Spin-polarized electrons in a Landau level at ν = 3/7 with V₁, V₃, V₅ and V₇ repulsion: bounds in the thermodynamic limit

Spin-polarized electrons are restricted to a Landau level of the infinite plane, at filling ν = 3/7. Pairs of relative angular momentum m have the energies V₁ = 1, V₃ = 0.75, V₅ = 0.5 and V₇ = 0.25, and the others none. The magnetic length is 1. Bound e, the least energy per particle of a translation-invariant state.

Bounds are rounded outwards (lower ones down, upper ones up). Gaps come from the printed numbers.

Uniform Hartree–Fock has e₀ = 2ν Σ V_m = 15/7. Fourier components b_G of the local filling add Σ b_G² U(G)/(2ν), where U = 4 Σ V_m L_m(G²) exp(−G²/2) = (10 − 30 G² + 25 G⁴ − (29/3) G⁶ + (15/8) G⁸ − (23/120) G¹⁰ + (7/720) G¹² − (1/5040) G¹⁴) exp(−G²/2). These periodic states (the crystals are triangular), averaged over translations, bound e from above. Each shows its first shells with |b_G| > 0.002, with U at the unrounded G, and r collects the other shells and the rounding.
Stripes of wave number 1.05, G ≈ 1.05, 2.10, 3.15: e₀ + (7/6)·[2·0.310²·(−1.825) + 2·0.069²·(−1.170) + 2·0.083²·(−0.910) + r] ≤ 1.700, with r ≈ −0.006.
Electron crystal, G ≈ 1.76, 3.05, 3.53: e₀ + (7/6)·[6·0.196²·(−0.927) + 6·0.046²·(−0.899) + 6·0.013²·(−0.831) + r] ≤ 1.879, with r ≈ −0.0006.
Two-electron bubbles, G ≈ 1.25, 2.16, 2.49: e₀ + (7/6)·[6·0.178²·(−1.468) + 6·0.022²·(−1.171) + 6·0.051²·(−0.981) + r] ≤ 1.761, with r ≈ −0.03.
Three-electron bubbles, G ≈ 1.02, 1.76, 2.04: e₀ + (7/6)·[6·0.174²·(−1.819) + 6·0.030²·(−0.927) + 6·0.054²·(−1.151) + r] ≤ 1.694, with r ≈ −0.03.

The pair projector on m has the Fourier transform 4π L_m(q²) exp(−q²/2), with Laguerre's L_m. A positive-definite interaction costs at least its Hartree energy less its self-energy, which for that projector is ν − (−1)^m per particle. Pairs with even m don't occur, so their energies can be changed freely, and the others can be lowered. So use any pair energies w_m with w_m ≤ V_m for odd m and P(x) = Σ w_m L_m(x) ≥ 0 for x = q² ≥ 0. Then e ≥ −(4/7) Σ_even w_m + (10/7) Σ_odd w_m.
With w₀, …, w₄ = 1.87, 1, 0.75, 0.4, 0.2, Σ w_m L_m(x) = 4.22 − 4.5 x + 3.15 x²/2! − 1.2 x³/3! + 0.2 x⁴/4!. An exact root count shows P ≥ 0, with local minima of 0.0013 at q ≈ 1.53 and 0.0013 at q ≈ 3.11. So e ≥ (−4/7)·2.82 + (10/7)·1.4 ≥ 0.388.
With w₀, …, w₈ = 1.763, 1, 0.911, 0.75, 0.675, 0.5, 0.378, 0.22, 0.107, Σ w_m L_m(x) = 6.304 − 14.936 x + 25.497 x²/2! − 29.702 x³/3! + 24.035 x⁴/4! − 13.38 x⁵/5! + 4.914 x⁶/6! − 1.076 x⁷/7! + 0.107 x⁸/8!. An exact root count shows P ≥ 0, with local minima of 0.00075 at q ≈ 1.08, 0.0041 at q ≈ 2.27, 0.10 at q ≈ 3.37 and 18 at q ≈ 4.74. So e ≥ (−4/7)·3.834 + (10/7)·2.47 ≥ 1.337.

The table gives the best such bound, with w_m to six places, as more m are used, so its rows are separate certificates that can beat the more coarsely rounded working above. It also describes the dual optimum (uncertified): the rings where P = 0, which carry all its structure factor, and its pairs per particle in each channel, which would be 6/7 without correlations.
m ≤ | e ≥ | gap | first rings, q | pairs, m = 1, 3, … | time
0 | 0.000 | 377% | – | – | 5 ms
2 | 0.000 | 377% | – | – | 60 ms
4 | 0.389 | 291% | 1.53, 3.11 | 0.39, 0 | 0.3 s
6 | 0.905 | 176% | 1.21, 2.60, 3.99 | 0.73, 0.24, 0 | 0.3 s
8 | 1.340 | 79% | 1.08, 2.27, 3.37 | 0.84, 0.31, 0.54, 0 | 0.2 s
12 | 1.342 | 78% | 1.08, 2.27, 3.37 | 0.83, 0.30, 0.57, 0 | 0.3 s
20 | 1.355 | 76% | 1.07, 2.26, 3.33 | 0.86, 0.27, 0.59, 0 | 0.3 s
32 | 1.362 | 74% | 1.07, 2.23, 3.31 | 0.82, 0.36, 0.54, 0 | 0.9 s
So 1.362 ≤ e ≤ 1.694, with the lower bound from the row m ≤ 32, whose own certificate isn't printed. Gaps are shares of e₀ − 1.694 ≈ 0.449, and include the trial state's error.

Other fillings, with m ≤ 20:
ν | e ≥ | e ≤ | best state tried
1/6 | 0.000 | 0.193 | electron crystal
1/4 | 0.284 | 0.683 | two-electron bubbles
1/3 | 0.765 | 1.134 | two-electron bubbles
2/5 | 1.178 | 1.534 | three-electron bubbles
1/2 | 1.797 | 2.108 | stripes of wave number 1.05